Raising a lower bound a few operators at a time: one C–N π bond and one C–O σ bond of the molecule CN(N)OC#N with its O–C5 bond stretched to 1.65 Å

The molecule C₂H₅N₃O (SMILES CN(N)OC#N, with its heavy atoms numbered from the left), with its O–C5 bond stretched from 1.25 to 1.65 Å. Bond lengths in Å: C5–N6 1.15. We keep 4 electrons in 4 atom-centred combinations of RHF/6-31G orbitals, and freeze the other 42. They are 1 = p(O→C5), 2 = sp(C5→O), 3 = p(C5), 4 = p(N6).

Let a_p and b_p remove an up and a down electron from orbital p, and E_pq = a_p†a_q + b_p†b_q. Then H = Σ h_pq E_pq + ½ Σ (pq|rs) (E_pq E_rs − δ_qr E_ps) is defined by these rounded integrals, with h_pq = h_qp and (pq|rs) = (qp|rs) = (rs|pq). Any others are set to zero. That can drop small repulsion integrals, apart from their mean field, which we add to h. With that and the rounding, this H is only a model of the active space. Energies are in millihartree.
h11 = −1554, h22 = −1894, h33 = −1652, h44 = −1386, h12 = −292, h13 = 4, h14 = −2, h23 = −4, h24 = 3, h34 = −178
(11|11) = 888, (11|22) = 434, (11|33) = 330, (11|44) = 200, (22|22) = 740, (22|33) = 598, (22|44) = 316, (33|33) = 638, (33|44) = 372, (44|44) = 746
(12|12) = 10, (23|23) = 81, (24|24) = 2, (34|34) = 6
(11|12) = −28, (11|34) = −12, (22|12) = 11, (22|24) = 2, (22|34) = −17, (33|12) = 2, (33|13) = 2, (33|23) = 3, (33|34) = −7, (44|12) = −2, (44|34) = −13
(13|23) = 3, (23|24) = −9

E₀ is the lowest energy of this finite-basis H for 4 electrons with total spin 0. ⟨H⟩ is linear in the moments γ_pq = ⟨E_pq⟩ and Γ(pq|rs) = ⟨E_pq E_rs⟩ − δ_qr γ_ps, the spin-free one- and two-electron reduced density matrices (RDMs). As H is real, we can take the state to be real, with γ_pq = γ_qp and Γ(pq|rs) = Γ(rs|pq) = Γ(qp|sr). Minimizing ⟨H⟩ over all values of the moments that meet a chosen set of necessary conditions is a semidefinite program, and gives a lower bound (the variational 2-RDM method, or bootstrap).

Our operators are the excitations E_pq, the triplet excitations M_pq = √6 b_p†a_q, the singlet pairs S_pq = b_q a_p + b_p a_q, the triplet pairs T_pq = √6 a_q a_p, the hole pairs S† and T†, and c_p = √2 a_p and c†. The square roots only clear fractions. Averaging a state over all directions of its spin leaves γ and Γ unchanged, so we always do so, for trial states too. Then γ and Γ determine the averages of our operators' products. Normal ordering gives
⟨E_pq†E_rs⟩ = δ_pr γ_qs + Γ(qp|rs)
⟨M_pq†M_rs⟩ = 3δ_pr γ_qs − Γ(qp|rs) − 2Γ(qs|rp)
⟨S_pq†S_rs⟩ = Γ(pr|qs) + Γ(ps|qr)
⟨T_pq†T_rs⟩ = Γ(pr|qs) − Γ(ps|qr)
For holes, add 2δ_pq w_rs + 2δ_rs w_pq − δ_ps w_rq − δ_rq w_ps to each Γ(pq|rs), where w = δ − γ.

The N-representability conditions that we impose are:
- Sum rules, two for the number of electrons and one for the total spin: R = Σ γ_pp − 4, R_pq = Σ_r Γ(pq|rr) − 3γ_pq and V_pq = Σ_r Γ(pr|rq) are zero.
- Box bounds: 0 ≤ γ_pp ≤ 2, 0 ≤ Γ(pp|qq) ≤ 4, and any other γ is within ±1 and Γ within ±2.
- ⟨A†A⟩ ≥ 0 for each single operator A above.
- The square O†O has ⟨O†O⟩ ≥ 0 for every real combination O of the operators in a chosen basis, so that their moment matrix ⟨A†B⟩ is positive semidefinite. It has a block for each type of operator, and the constant 1 counts as type E. Complete blocks give the P (S, T), Q (S†, T†) and G (E, M) conditions.

This H is small enough to diagonalize, so we do that first. To make a trial state, we take the main kets of the exact lowest state, and optimize and round their amplitudes. This trial state, which we don't normalize, gives an upper bound. In its kets, pq creates the singlet pair a_p†b_q† + a_q†b_p†, and pp creates a_p†b_p†.
ψ = 50|12 34⟩ + 37|12 44⟩ + 36|22 34⟩ + 34|11 34⟩ + 30|12 33⟩ + 30|22 44⟩ + 24|11 44⟩ + 23|11 33⟩ + 21|22 33⟩ + 5|14 23⟩
Its energy is U ≈ −5004.876, and its correlation energy, counted from the determinant of its most occupied natural orbitals, is 61. The orbitals hold 0.98, 1.02, 0.93 and 1.07 electrons. By the gap we mean U minus the lower bound, and by a gain or loss a rise or fall of the lower bound. We also solve with complete blocks beforehand, and use that bound and E₀ to judge our progress and decide when to stop.

We start with the operators that come nearest to annihilating ψ, those whose ⟨A†A⟩ in ψ is under 0.1 times its average over all states with this number and spin:
Block T: T12, T34
Block T†: T12†, T34†
The bound is then −5938.

At each step we look for single operators or small groups that would rule out the current minimizer, and shortlist them, mainly by cheap estimates that use ψ. We try each candidate by solving again, and keep the one that raises the bound most per operator. Those that we show or work through are picked afterwards: the winner, and a sample that favours large gains and violations. Choices are made before rounding, and ties or very near ties are broken arbitrarily. Gains, losses and computed bounds follow from the rounded gaps, so a very small gain or loss shows as zero. Moments, matrix entries, weights and other diagnostics are each rounded from unrounded values, so they can disagree in the last digits, or show as zero when small. Numbers are computed in floating point unless they are called proved. Proved bounds are rounded outwards, and the windows between them come from the printed numbers, as do percentages. By the minimizer we mean the optimal moments, taken near their analytic centre if they aren't unique.

The dual solution is a certificate: it writes ⟨H⟩ as the bound plus nonnegative terms, such as weighted squares. A term's slack is its value in ψ, so the slacks add up to the gap and show where the bound, or ψ, falls short. In a tight certificate, an operator's square can therefore have a large weight only if the operator nearly annihilates ψ. A certificate's split into squares isn't unique, so squares that we quote in different places can come from different splits. In tables, O combines the new operators, and perhaps some already in the basis, so that its square has a negative average at the minimizer.

Step 1. The gap is 933. We try 22 candidates, and show 8.
Slack in each block or other part of the certificate, leaving out any that rounds to zero: box bounds 659, single operators 274.
The off-diagonal moments that lower the minimizer's energy most, relative to ψ, are Γ(23|23) = −2 (0.00 in ψ; coefficient 81 in ⟨H⟩, counting every term with this moment), Γ(11|12) = 2 (0.46 in ψ; coefficient −56 in ⟨H⟩) and Γ(12|22) = −2 (0.49 in ψ; coefficient 22 in ⟨H⟩).
add | O | ⟨O†O⟩ | in ψ | gain
E11, E12 | E11 − 0.8 E12 | −2.5 | 0.12 | 112
M11, M21 | M21 + 0.8 M11 | −7.7 | 0.03 | 113
M21, M22 | M21 − 0.8 M22 | −12 | <0.1 | 52
M32, M33, M34 | M33 − 0.9 M34 − 0.8 M32 | −29 | 1.3 | 47
S22, S33 | S22 + S33 | −8.0 | 1.3 | 148
S12†, S22†, S33† | S22† + 0.9 S12† + 0.9 S33† | −23 | 0.7 | 212
S22†, S33† | S22† + S33† | −8.0 | 1.5 | 148
T23† | T12† + T23† | −3.0 | 1.6 | 0
We keep S22 and S33. The new certificate has S22 in the square of S22 + S33, with weight 20, and its cross terms with S22 supply all of the coefficient 81 of Γ(23|23) in ⟨H⟩.

Step 2. The gap is 785. We try 23 candidates, and show 11.
(a) The minimizer has Γ(11|12) = 2 (0.46 in ψ; coefficient −56 in ⟨H⟩), γ11 = 1, γ12 = 1, γ22 = 1, Γ(11|11) = 0 and Γ(12|21) = 0. For O = E11 − E12,
⟨O†O⟩ = [γ11 + Γ(11|11)] + [γ22 + Γ(12|21)] − 2[γ12 + Γ(11|12)] = 1.00 + 1.00 − 6.00 = −4.00, against 0.15 in ψ.
Adding E11 and E12 would constrain Γ(11|12) and γ12, whose box-bound terms have slack 97 + 29 = 126. They gain 126.
(b) The minimizer has Γ(11|22) = 0. For O = S11† − S12†,
⟨O†O⟩ = [4 − 4γ11 + 2Γ(11|11)] + [2 − γ11 − γ22 + Γ(11|22) + Γ(12|21)] − 2[2Γ(11|12) − 2γ12] = 0.00 + 0.00 − 4.00 = −4.00, against 4.0 in ψ.
Adding S11† and S12† would constrain Γ(11|12) and γ12, whose box-bound terms have slack 97 + 29 = 126. They gain 66.
(c) The minimizer has Γ(12|22) = −2 (0.49 in ψ; coefficient 22 in ⟨H⟩) and Γ(22|22) = 1. For O = S12 + 0.8 S22,
⟨O†O⟩ = [Γ(11|22) + Γ(12|21)] + 1.28Γ(22|22) + 3.2Γ(12|22) = 0.00 + 1.28 − 6.40 = −5.12, against 3.3 in ψ.
Adding S12 would constrain Γ(12|22) and Γ(13|23), whose box-bound terms have slack 38 + 12 = 50. It gains 45.
Gains from other candidates: E11 and E21 → 53; M11 and M21 → 66; S11 → 20; S13 → 5; S34 → 50; S44 → 16; T13† → 0; T14† → 0.
We keep E11 and E12. The operator E12 − E11 takes an electron from the antibonding combination of sp(C5→O) and p(O→C5), φ2 − φ1 (where φ_p is orbital p), which holds only 0.05 electrons. So its square averages to only 0.15 in ψ, against 1.7 for E12 alone. The new certificate has E12 in the square of E11 − 0.71 E12, with weight 55.

Step 3. The gap is 659. We try 37 candidates, and show 9.
Off the diagonal, the energy is lowered most by Γ(23|42) = 2 (−0.48 in ψ; coefficient −18 in ⟨H⟩), Γ(12|22) = −1.41 (0.49 in ψ; coefficient 22 in ⟨H⟩), Γ(34|44) = 2 (0.52 in ψ; coefficient −26 in ⟨H⟩) and Γ(23|24) = 2 (0.00 in ψ; coefficient −18 in ⟨H⟩).
The minimizer has Γ(23|24) = 2 (0.00 in ψ; coefficient −18 in ⟨H⟩), γ22 = 1, γ33 = 1, γ44 = 1, Γ(22|22) = 0, Γ(33|44) = 1 and Γ(34|43) = 1. For O = S22† − 0.8 S34†,
⟨O†O⟩ = [4 − 4γ22 + 2Γ(22|22)] + 0.64[2 − γ33 − γ44 + Γ(33|44) + Γ(34|43)] − 3.2Γ(23|24) = 0.00 + 1.28 − 6.40 = −5.12, against 1.5 in ψ.
Adding S22† and S34† would constrain Γ(23|24), whose box-bound term has slack 36. They gain 31.
Other candidates:
add | O | ⟨O†O⟩ | in ψ | gain
E43 | E11 − 0.6 E12 − 0.4 E43 | −0.46 | 0.18 | 0
E44 | E44 − 0.8 E12 | −0.92 | 0.91 | 34
M32, M42 | M42 + 0.8 M32 | −7.7 | 0.15 | 53
S23 | S23 + S33 | −8.0 | 0.93 | 12
S23, S24 | S22 − S23 + S24 | −22 | 0.8 | 82
S34 | S22 − 0.8 S34 | −5.1 | 1.6 | 50
S44 | S22 + S44 | −8.0 | 1.6 | 16
T14† | T12† − T14† | −3.0 | 1.5 | 0
We keep S34, which takes a singlet pair from p(C5) and p(N6).

Step 4. The gap is 609. We try 37 candidates, and show 9.
Slack by part: box bounds 315, single operators 242, E 7, S 45.
Terms with most slack, taking at most one from each block: the square of S11† with weight 66 has 49; the square of M24 with weight 33 has 49; 16(2 − Γ(23|42)) has 40.
(a) The minimizer has Γ(22|24) = −2 (0.00 in ψ; coefficient 4 in ⟨H⟩), Γ(22|23) = 1.67 (0.00 in ψ; coefficient 0 in ⟨H⟩), Γ(23|42) = 2 (−0.48 in ψ; coefficient −18 in ⟨H⟩), Γ(22|22) = 0.27, Γ(22|33) = 0, Γ(22|34) = 2, Γ(22|44) = 2, Γ(23|32) = 0 and Γ(24|42) = −1. For O = S22 − S23 + S24,
⟨O†O⟩ = 2Γ(22|22) + [Γ(22|33) + Γ(23|32)] + [Γ(22|44) + Γ(24|42)] − 4Γ(22|23) + 4Γ(22|24) − 2[Γ(22|34) + Γ(23|42)] = 0.54 + 0.00 + 1.00 − 6.68 − 8.00 − 8.00 = −21.14, against 0.8 in ψ.
Adding S23 and S24 would constrain Γ(23|42), Γ(23|33), Γ(22|34) and Γ(22|24), whose box-bound terms have slack 40 + 12 + 10 + 8 = 70. They gain 67, and separately they gain 12 and 7.
(b) The minimizer has Γ(12|41) = 0.85 (0.00 in ψ; coefficient 0 in ⟨H⟩), Γ(11|24) = −0.65 (0.00 in ψ; coefficient 0 in ⟨H⟩), Γ(14|41) = 0.27 (−0.58 in ψ; coefficient 0 in ⟨H⟩), Γ(11|22) = 0.73, Γ(11|44) = 0.27 and Γ(12|21) = 0.73. For O = T12 + T14,
⟨O†O⟩ = [Γ(11|22) − Γ(12|21)] + [Γ(11|44) − Γ(14|41)] + 2[Γ(11|24) − Γ(12|41)] = 0.00 + 0.00 − 3.00 = −3.00, against 1.6 in ψ.
Adding T14 gains 0.
(c) The minimizer has Γ(23|33) = −2 (0.00 in ψ; coefficient 6 in ⟨H⟩) and Γ(33|33) = 0.27. For O = S23 + 0.9 S33,
⟨O†O⟩ = [Γ(22|33) + Γ(23|32)] + 1.62Γ(33|33) + 3.6Γ(23|33) = 0.00 + 0.44 − 7.20 = −6.76, against 0.83 in ψ.
Adding S23 would constrain Γ(23|33), whose box-bound term has slack 12. It gains 12.
Gains from other candidates: E21 → 22; E22, E23 and E24 → 88; E33 → 25; E44 → 29; M32 and M42 → 38; S44 → 17.
We keep S23 and S24. The operator S24 − 1.1 S23 takes an electron from the antibonding combination of p(N6) and p(C5), φ4 − 1.1φ3, which holds only 0.06 electrons. So its square averages to only 0.075 in ψ, against 0.63 for S24 alone. The new certificate has S24 in the square of S23 − 0.15 S22 − 0.14 S24 + 0.07 S34, with weight 45, and its cross terms with S24 supply −13 of the coefficient −34 of Γ(22|34) in ⟨H⟩.

Step 5. The gap is 542. We try 34 candidates, and show 8.
(a) The minimizer has Γ(12|44) = 2 (1.01 in ψ; coefficient −4 in ⟨H⟩), γ22 = 1.00, γ44 = 1, Γ(12|21) = 0.70 and Γ(44|44) = 0. For O = E44 − 0.8 E12,
⟨O†O⟩ = [γ44 + Γ(44|44)] + 0.64[γ22 + Γ(12|21)] − 1.6Γ(12|44) = 1.00 + 1.09 − 3.20 = −1.11, against 0.91 in ψ.
Adding E44 would constrain Γ(12|44), whose box-bound term has slack 20. It gains 28.
(b) The minimizer has Γ(12|12) = −2 (0.35 in ψ; coefficient 10 in ⟨H⟩) and Γ(12|22) = −1.30 (0.49 in ψ; coefficient 22 in ⟨H⟩). For A = S22†, B = S11† and C = S12†,
⟨A†A⟩ = 4 − 4γ22 + 2Γ(22|22) = 0.59
⟨A†B⟩ = 2Γ(12|12) = −4, ⟨B†B⟩ = 4 − 4γ11 + 2Γ(11|11) = 0
⟨A†C⟩ = −2γ12 + 2Γ(12|22) = −4.61, ⟨B†C⟩ = −2γ12 + 2Γ(11|12) = −1.39, ⟨C†C⟩ = 2 − γ11 − γ22 + Γ(11|22) + Γ(12|21) = 1.40
So O = A + 0.8B + 0.8C has ⟨O†O⟩ = −14, against 0.3 in ψ.
Adding S11†, S12† and S22† would constrain Γ(12|12) and γ12, whose box-bound terms have slack 23 + 23 = 46. They gain 140.
(c) The minimizer has Γ(13|23) = −2 (0.00 in ψ; coefficient 6 in ⟨H⟩), Γ(11|22) = 0.70 and Γ(33|33) = 0.29. For O = S33 + 0.9 S12,
⟨O†O⟩ = 2Γ(33|33) + 0.81[Γ(11|22) + Γ(12|21)] + 3.6Γ(13|23) = 0.58 + 1.13 − 7.20 = −5.49, against 1.6 in ψ.
Adding S12 would constrain Γ(13|23), whose box-bound term has slack 12. It gains 25.
Gains from other candidates: E31 → 0; E41 → 0; M14 and M24 → 43; S44 → 35; T23† → 0.
We keep S11†, S12† and S22†. The operator S12† + S11† puts an electron into the bonding combination of sp(C5→O) and p(O→C5), φ2 + φ1, which already holds 1.95 electrons. So its square averages to only 0.075 in ψ, against 1.3 for S12† alone. The new certificate has S12† in the square of S11† + 0.53 S12† + 0.07 S22†, with weight 117, and its cross terms with S12† supply −265 of the coefficient −584 of γ12 in ⟨H⟩.

Step 6. The gap is 402. We try 42 candidates, and show 9.
Slack by part: box bounds 141, single operators 156, E 24, S 60, S† 21.
Terms with most slack: the square of S44† with weight 79 has 42; the square of S22 + 0.96 S33 + 0.03 S23 + … with weight 27 has 33.
Off the diagonal, the energy is lowered most by Γ(34|44) = 1.76 (0.52 in ψ; coefficient −26 in ⟨H⟩), Γ(11|34) = 2 (0.91 in ψ; coefficient −24 in ⟨H⟩), γ34 = 1 (0.93 in ψ; coefficient −356 in ⟨H⟩) and Γ(23|42) = 0.58 (−0.48 in ψ; coefficient −18 in ⟨H⟩).
The minimizer has γ23 = 1 (0.00 in ψ; coefficient −8 in ⟨H⟩), γ22 = 1.05, γ33 = 0.97, Γ(22|22) = 0.12, Γ(22|23) = −0.03, Γ(22|33) = 0.14 and Γ(23|32) = −0.12. For O = S22† + S23†,
⟨O†O⟩ = [4 − 4γ22 + 2Γ(22|22)] + [2 − γ22 − γ33 + Γ(22|33) + Γ(23|32)] + 2[2Γ(22|23) − 2γ23] = 0.04 + 0.00 − 4.12 = −4.08, against 1.1 in ψ.
Adding S23† gains 8.
Other candidates:
add | O | ⟨O†O⟩ | in ψ | gain
E33 | E11 − 0.9 E33 − 0.6 E12 | −2.6 | 0.47 | 38
E41 | E11 − 0.7 E12 − 0.5 E41 | −0.33 | 0.25 | 0
M33, M34 | M34 − 0.7 M33 | −4.3 | 0.03 | 57
S13 | S33 + 0.9 S13 | −6.4 | 1.0 | 21
S44 | S22 + S44 | −7.8 | 1.6 | 33
S33† | S33† + 0.8 S12† | −4.9 | 1.6 | 16
T23† | T12† + 0.9 T23† | −2.5 | 1.3 | 0
T24† | T12† − 0.4 T24† | −0.77 | 0.22 | 0
We keep E33, which counts the electrons in p(C5).

Step 7. The gap is 364. We try 41 candidates, and show 13.
(a) The minimizer has Γ(34|34) = −2 (0.32 in ψ; coefficient 6 in ⟨H⟩), γ33 = 0.93, γ44 = 1, Γ(33|33) = 0.37 and Γ(44|44) = 0. For O = S44† + 0.9 S33†,
⟨O†O⟩ = [4 − 4γ44 + 2Γ(44|44)] + 0.81[4 − 4γ33 + 2Γ(33|33)] + 3.6Γ(34|34) = 0.00 + 0.83 − 7.20 = −6.37, against 2.3 in ψ.
Adding S33† and S44† gains 40, and separately they gain 24 and 4.
(b) The minimizer has Γ(24|24) = −2 (0.00 in ψ; coefficient 2 in ⟨H⟩), γ22 = 1.10 and Γ(22|22) = 0.21. For O = S22† + S44†,
⟨O†O⟩ = [4 − 4γ22 + 2Γ(22|22)] + [4 − 4γ44 + 2Γ(44|44)] + 4Γ(24|24) = 0.02 + 0.00 − 8.00 = −7.98, against 1.2 in ψ.
Adding S44† gains 4.
(c) For O = S44 + 0.9 S22,
⟨O†O⟩ = 2Γ(44|44) + 1.62Γ(22|22) + 3.6Γ(24|24) = 0.00 + 0.34 − 7.20 = −6.86, against 1.4 in ψ.
Adding S44 gains 35.
Gains from other candidates: E13 → 11; E31 → 11; E42 → 0; E43 → 19; E44 → 9; M33 and M34 → 36; S14† → 0; S23† → 8; S33† → 24; T14 → 0.
We keep S44, which takes a singlet pair from p(N6).

Step 8. The gap is 329. We try 40 candidates, and show 13.
(a) The minimizer has γ24 = −1 (0.00 in ψ; coefficient 6 in ⟨H⟩). For A = T12† and B = T14†,
⟨A†A⟩ = 6 − 3γ11 − 3γ22 + Γ(11|22) − Γ(12|21) = 0
⟨A†B⟩ = −3γ24 + Γ(11|24) − Γ(12|41) = 2.14, ⟨B†B⟩ = 6 − 3γ11 − 3γ44 + Γ(11|44) − Γ(14|41) = 0.62
So O = A − 0.9B has ⟨O†O⟩ = −3.3, against 1.2 in ψ.
Adding T14† gains 1.
(b) The minimizer has Γ(12|31) = 1.99 (0.00 in ψ; coefficient 0 in ⟨H⟩), γ23 = 1 (0.00 in ψ; coefficient −8 in ⟨H⟩), γ22 = 1.11, γ33 = 0.92, Γ(12|21) = 0.82 and Γ(13|31) = −0.92. For O = E13 − 0.7 E12,
⟨O†O⟩ = [γ33 + Γ(13|31)] + 0.49[γ22 + Γ(12|21)] − 1.4[γ23 + Γ(12|31)] = 0.00 + 0.95 − 4.19 = −3.24, against 1.4 in ψ.
Adding E13 gains 11.
(c) The minimizer has Γ(11|34) = 2 (0.91 in ψ; coefficient −24 in ⟨H⟩), Γ(33|34) = −0.56 (0.42 in ψ; coefficient −14 in ⟨H⟩), γ11 = 0.97, Γ(11|11) = 0.21, Γ(11|33) = 1.23, Γ(33|33) = 0.37 and Γ(34|43) = 0.85. For O = E11 − 0.8 E43 − 0.7 E33,
⟨O†O⟩ = [γ11 + Γ(11|11)] + 0.64[γ33 + Γ(34|43)] + 0.49[γ33 + Γ(33|33)] − 1.6Γ(11|34) − 1.4Γ(11|33) + 1.12Γ(33|34) = 1.18 + 1.13 + 0.63 − 3.20 − 1.72 − 0.63 = −2.61, against 0.62 in ψ.
Adding E43 gains 25.
Gains from other candidates: E13 and E14 → 32; E23 → 4; E24 → 3; E44 → 10; M31 and M41 → 32; S12 → 22; S13† → 2; S24† → 4; S33† → 25; T24† → 0.
We keep E43, which moves an electron from p(C5) to p(N6).

Step 9. The gap is 304. We try 39 candidates, and show 7.
add | O | ⟨O†O⟩ | in ψ | gain
E13, E14 | E13 − 0.8 E14 − 0.7 E12 | −7.7 | 0.90 | 61
E42 | E42 + 0.8 E11 | −1.4 | 1.4 | 3
S12 | S33 + 0.9 S12 | −4.8 | 1.6 | 23
S13 | S13 + 0.9 S33 | −6.2 | 1.0 | 9
S24† | S22† − 0.7 S24† | −1.5 | 0.91 | 4
S33† | S33† + 0.9 S12† | −4.6 | 1.9 | 18
T13 | T34 + 0.5 T13 | −1.0 | 0.34 | 0
We keep E13 and E14. The operator E13 − 0.9 E14 takes an electron from the antibonding combination of p(C5) and p(N6), φ3 − 0.9φ4, which holds only 0.06 electrons. So its square averages to only 0.068 in ψ, against 0.54 for E13 alone. The new certificate has E13 in the square of E13 − 0.68 E14 + 0.03 E33 + …, with weight 71, and its cross terms with E13 supply −97 of the coefficient −356 of γ34 in ⟨H⟩.

If a square averages to −v at the minimizer, forcing it up to zero should raise the bound by about kv²/2, where k is its stiffness. A new operator often gains more than that, since it allows other squares too. One extra solve gives the stiffness of every square: 1/k = gᵀ(∇²Φ)⁻¹g, where g is the gradient of that average with respect to the independent moments, and Φ = −μ Σ log det is the interior-point solver's barrier, summed over the blocks and scalar inequalities, at the central path's point with μ = gap/200. These estimates can be a poor guide, so we leave them out at steps where box bounds account for much of the gap.

Step 10. The gap is 243.3. We try 38 candidates, and show 8.
Slack by part: box bounds 54, single operators 25, E 69, S 73, S† 22.
(a) The minimizer has Γ(12|43) = 0 (0.86 in ψ; coefficient 0 in ⟨H⟩) and Γ(11|34) = 1.34 (0.91 in ψ; coefficient −24 in ⟨H⟩). For A = E11, B = E12 and C = E34,
⟨A†A⟩ = γ11 + Γ(11|11) = 1.10
⟨A†B⟩ = γ12 + Γ(11|12) = 1.48, ⟨B†B⟩ = γ22 + Γ(12|21) = 2
⟨A†C⟩ = Γ(11|34) = 1.34, ⟨B†C⟩ = Γ(12|43) = 0, ⟨C†C⟩ = γ44 + Γ(34|43) = 1.82
So O = A − 0.6B − 0.6C has ⟨O†O⟩ = −0.91, against 0.36 in ψ.
Adding E34 would give the enlarged matrix the lowest eigenvalue −0.90, whose eigenvector's square has stiffness 2.9, which suggests a gain of 1.2. It gains 27.1.
(b) The minimizer has Γ(33|34) = 0.64 (0.42 in ψ; coefficient −14 in ⟨H⟩), Γ(33|33) = 0.54 (0.26 in ψ), γ33 = 0.94, Γ(33|44) = 0.76 and Γ(34|43) = 0.76. For O = M43 + 0.8 M33,
⟨O†O⟩ = [3γ33 − 2Γ(33|44) − Γ(34|43)] + 0.64[3γ33 − 3Γ(33|33)] − 4.8Γ(33|34) = 0.54 + 0.77 − 3.07 = −1.76, against 0.07 in ψ.
Adding M33 and M43 would give eigenvalue −1.1 and stiffness 78, so we expect 47. They gain 33.6.
(c) The minimizer has Γ(13|32) = −2 (−0.44 in ψ; coefficient 6 in ⟨H⟩), Γ(13|31) = −0.63 and Γ(23|32) = −0.67. For O = E13 + E23,
⟨O†O⟩ = [γ33 + Γ(13|31)] + [γ33 + Γ(23|32)] + 2Γ(13|32) = 0.31 + 0.27 − 4.00 = −3.42, against 0.06 in ψ.
Adding E23 would give eigenvalue −2.5 and stiffness 4.9, so we expect 15. It gains 14.8.
Gains from other candidates: the constant → 17.7; E44 → 11.1; S12 → 22.5; T14† → 0.3; T24† → 5.9.
We keep E34, which moves an electron from p(N6) to p(C5).

Step 11. The gap is 216.2. We try 36 candidates, and show 11.
Terms with most slack: the square of S44 + 0.67 S22 − 0.37 S34 + 0.24 S33 + … with weight 41 has 31; the square of S22† + 0.29 S11† + 0.27 S12† with weight 54 has 30; the square of E11 − 0.87 E43 − 0.77 E34 + 0.41 E12 + … with weight 21 has 25.
(a) The minimizer has Γ(11|14) = −1.22 (0.00 in ψ; coefficient 0 in ⟨H⟩), γ14 = 0.61 (0.00 in ψ; coefficient −4 in ⟨H⟩), γ11 = 0.94, γ44 = 1.07, Γ(11|11) = 0.21, Γ(11|44) = 0.72 and Γ(14|41) = −0.36. For O = S11† + S14†,
⟨O†O⟩ = [4 − 4γ11 + 2Γ(11|11)] + [2 − γ11 − γ44 + Γ(11|44) + Γ(14|41)] + 2[2Γ(11|14) − 2γ14] = 0.66 + 0.35 − 7.32 = −6.31, against 1.2 in ψ.
Adding S14† would give eigenvalue −3.8 and stiffness 0.92, so we expect 6.6. It gains 5.2.
(b) The minimizer has γ23 = 0.75 (0.00 in ψ; coefficient −8 in ⟨H⟩) and Γ(24|43) = 1.11 (0.00 in ψ; coefficient 0 in ⟨H⟩). For A = T34† and B = T24†,
⟨A†A⟩ = 6 − 3γ33 − 3γ44 + Γ(33|44) − Γ(34|43) = 0
⟨A†B⟩ = −3γ23 + Γ(23|44) − Γ(24|43) = −3.18, ⟨B†B⟩ = 6 − 3γ22 − 3γ44 + Γ(22|44) − Γ(24|42) = 1.74
So O = A + 0.8B has ⟨O†O⟩ = −4.0, against 0.85 in ψ.
Adding T24† would give eigenvalue −2.5 and stiffness 2.3, so we expect 7.2. It gains 5.2.
(c) The minimizer has Γ(13|23) = −2 (0.00 in ψ; coefficient 6 in ⟨H⟩), Γ(11|22) = 0.83, Γ(12|21) = 0.83 and Γ(33|33) = 0.41. For O = S33 + 0.9 S12,
⟨O†O⟩ = 2Γ(33|33) + 0.81[Γ(11|22) + Γ(12|21)] + 3.6Γ(13|23) = 0.82 + 1.34 − 7.20 = −5.04, against 1.6 in ψ.
Adding S12 would give eigenvalue −3.7 and stiffness 2.4, so we expect 16. It gains 35.2.
Gains from other candidates: the constant → 18.0; E32 → 15.0; M12 and M22 → 33.5; M23 and M31 → 8.6; S14 → 8.1; S13† → 6.0; T24 → 4.9; T13† → 4.9.
We keep S12, which takes a singlet pair from p(O→C5) and sp(C5→O). The operator S12 − S22 takes an electron from the antibonding combination of p(O→C5) and sp(C5→O), φ1 − φ2, which holds only 0.05 electrons. So its square averages to only 0.075 in ψ, against 1.3 for S12 alone. The new certificate has S12 in the square of S22 − 0.72 S12 − 0.07 S33 + …, with weight 29, and its cross terms with S12 supply all of the coefficient 6 of Γ(13|23) in ⟨H⟩.

Steps 12 to 21, showing only what we keep:
step | gap | add | O | ⟨O†O⟩ | in ψ | gain
12 | 181.0 | E42 | E42 + 0.8 E11 − 0.6 E43 | −4.6 | 1.1 | 29.2
13 | 151.8 | E22 | E13 + 0.5 E22 | −0.41 | 0.89 | 17.9
14 | 133.9 | 1 | E13 − 0.4 E43 + 0.8 | −0.57 | 0.84 | 52.7
15 | 81.2 | E21 | E21 − E34 − E43 + 0.9 E12 | −1.8 | 0.80 | 22.4
16 | 58.8 | E32 | E32 + 0.9 E14 + 0.7 E42 | −1.4 | 0.48 | 21.3
17 | 37.5 | E23 | E23 + 0.9 E13 | −2.8 | 0.04 | 14.9
18 | 22.57 | S11 | S11 − 0.7 S12 − 0.4 S24 | −0.21 | 0.10 | 6.18
19 | 16.39 | S13 | S23 − 0.8 S13 | −0.44 | 0.035 | 3.18
20 | 13.21 | E31 | E32 − 0.6 E31 + 0.6 E42 | −0.32 | 0.037 | 0.64
21 | 12.57 | M21, M33, M34 | M34 − 0.7 M33 + 0.3 M21 | −0.14 | 0.071 | 3.96

With 29 operators added, the bound is −5013.49 and the gap is 8.61. We stop here to keep the program small.

To judge what completing one block would gain, we can add up kv²/2 over the negative eigenvectors that it would have at the last minimizer:
block | lowest eigenvalue | Σ kv²/2 | gain
E | −0.040 | 0.45 | 0.57
M | −0.30 | 2.6 | 3.84
S | −0.13 | 0.27 | 0.83
S† | −0.14 | 0.70 | 2.27
T | −0.018 | 0.08 | 0.22
T† | −0.018 | 0.08 | 0.22
Completing every block, which gives all of P, Q and G, would leave a gap of 3.39. Adding the T1 and T2 conditions as well, ⟨O†O + OO†⟩ ≥ 0 for every cubic O, would leave 0.464.

To see which of the first 18 choices still matter, we take each out of the final basis in turn:
operators | gain when added | loss if removed now
S22, S33 | 148 | 34.7
E11, E12 | 126 | 73.7
S34 | 50 | 27.9
S23, S24 | 67 | 7.87
S11†, S12†, S22† | 140 | 1.99
E33 | 38 | 53.9
S44 | 35 | 14.11
E43 | 25 | 11.40
E13, E14 | 61 | 16.39
E34 | 27.1 | 35.4
S12 | 35.2 | 10.35
E42 | 29.2 | 1.34
E22 | 17.9 | 36.8
1 | 52.7 | 46.2
E21 | 22.4 | 7.18
E32 | 21.3 | 4.81
E23 | 14.9 | 14.36
S11 | 6.18 | 6.08

A cheaper search takes the candidate with the highest score per operator at each step, without trying the others. Let −v be the lowest eigenvalue that the candidate's block would have at the minimizer, and s the average in ψ of that eigenvector's square. To offset the factors √6, we divide the violations in blocks M, T and T† by 3 before comparing them. From the same start, each score picks up to 13 operators, and stops sooner if it finds no candidate that fits. These are its picks, and the gap after each:
By the violation v: S23† and S33† → 915; S34† → 880; S22† → 705; S12† → 644; S44† → 604; S13† → 569; S11† → 501; S14† → 470; S24† → 359; S34 and S44 → 181.6; S12 → 172.6.
By the relative violation v/(v + s): T13 → 933; T23 → 918; T14 → 874; T24 → 860; S34 and S44 → 846; S22 → 807; S24 → 799; S23 → 756; S14 → 743; S13 → 727; S33 → 531; S12 → 481.
By their product v²/(v + s): S12†, S22† and S33† → 721; S34† → 662; S44† → 622; S23† → 604; S13† → 569; S11† → 501; S14† → 470; S24† → 359; S34 and S44 → 181.6; S33 → 157.2.
The search above left 304 after 13 operators.

For a proof in whole numbers, we take the conditions that we chose, and leave out operators or split blocks wherever that loses little. We then search for whole numbers near their sum-of-squares certificate for 10⟨H⟩, by lattice reduction and simulated annealing, having found nothing good enough for 2⟨H⟩ or 4⟨H⟩. Each Gram matrix Z below is given by its lower triangle. It is positive semidefinite, since in Gaussian elimination every pivot is positive, and so Σ Z_AB ⟨A†B⟩ ≥ 0.

1: 24827
E11: −9016 4867
E22: −8667 2094 3755
E33: −6999 2136 2689 2096
E21: −760 1213 −372 −14 586
E12: −97 −911 670 260 −558 567
E23: −27 −14 25 19 −16 11 446
E13: 36 5 −16 −8 −3 −14 289 287
E34: 2444 −875 −855 −698 −71 −15 −4 2 243
E43: −2287 728 854 680 15 65 5 −5 −228 223
E32: 13 5 0 −8 −7 −6 175 212 3 −4 190
E14: −57 0 25 19 0 13 68 −69 −5 8 −88 141
E31: 14 −16 −1 1 0 9 −82 −106 −2 −2 −109 50 85
E42: 17 −1 −4 −6 0 −1 50 54 0 −5 37 −16 0 29
Pivots: 24827, 1593, 33, 3.9, 1.2, 0.49, 435, 71, 0.18, 0.17, 9.4, 1.2, 7.5, 0.19

M34: 477
M33: −362 275
M21: 74 −56 12
Pivots: 477, 0.27, 0.43

S33: 863
S23: −1 603
S12: −50 17 505
S11: 53 −3 −482 503
S34: −617 5 17 −25 458
S22: 115 −23 −246 197 −70 165
S13: 11 −262 1 3 −6 −2 120
S24: 4 −196 −12 0 −8 18 80 69
S44: 129 0 8 0 −113 5 −4 6 46
Pivots: 863, 603, 502, 43, 16, 1.2, 1.9, 0.70, 0.52

S12†: 262
S11†: 201 171
S22†: 162 107 119
Pivots: 262, 17, 1.1

T34†: 830
T12†: −71 795
Pivots: 830, 789

Sum rules: −3468 R − 1239 R11 − 40 R12 − 26 R14 − 148 R22 + 16 R23 + 2 R24 + 147 R33 + 54 R34 + 3239 R44 − 538 V11 + 10 V13 + 26 V14 − 475 V22 + 26 V23 − 26 V24 + 46 V33 + 138 V34 + 397 V44
Subtract the averages of all these from 10⟨H⟩. For example, these coefficients of 10⟨H⟩ split as follows:
γ12: −5840 = −4498 (E) − 1452 (S†) + 120 (sum rules) − 10 (remainder)
γ34: −3560 = −1220 (E) − 2172 (M) − 162 (sum rules) − 6 (remainder)
Γ(11|12): −560 = 604 (E) − 1928 (S) + 804 (S†) − 40 (sum rules)
Γ(11|34): −240 = −294 (E) + 54 (sum rules)
Γ(22|34): −340 = −2 (E) − 392 (S) + 54 (sum rules)
Γ(23|32): 810 = 636 (E) + 603 (S) − 429 (sum rules)
Γ(34|44): −260 = −452 (S) + 192 (sum rules)
The remainder is −50133 − 10γ12 − 6γ34 + 2Γ(11|11) + Γ(11|22) + 2Γ(44|44), which by the box bounds is at least −50149.
So E₀ ≥ −50149/10. The computed bound was −5013.49, so this shorter proof gives up 1.41.

With the trial state, we have proved −5014.90 ≤ E₀ ≤ −5004.87, a window of 10.03, or 16% of ψ's correlation energy. Our earlier diagonalization gave E₀ ≈ −5005.33, so the lower bound is off by 9.57 and the upper by 0.46.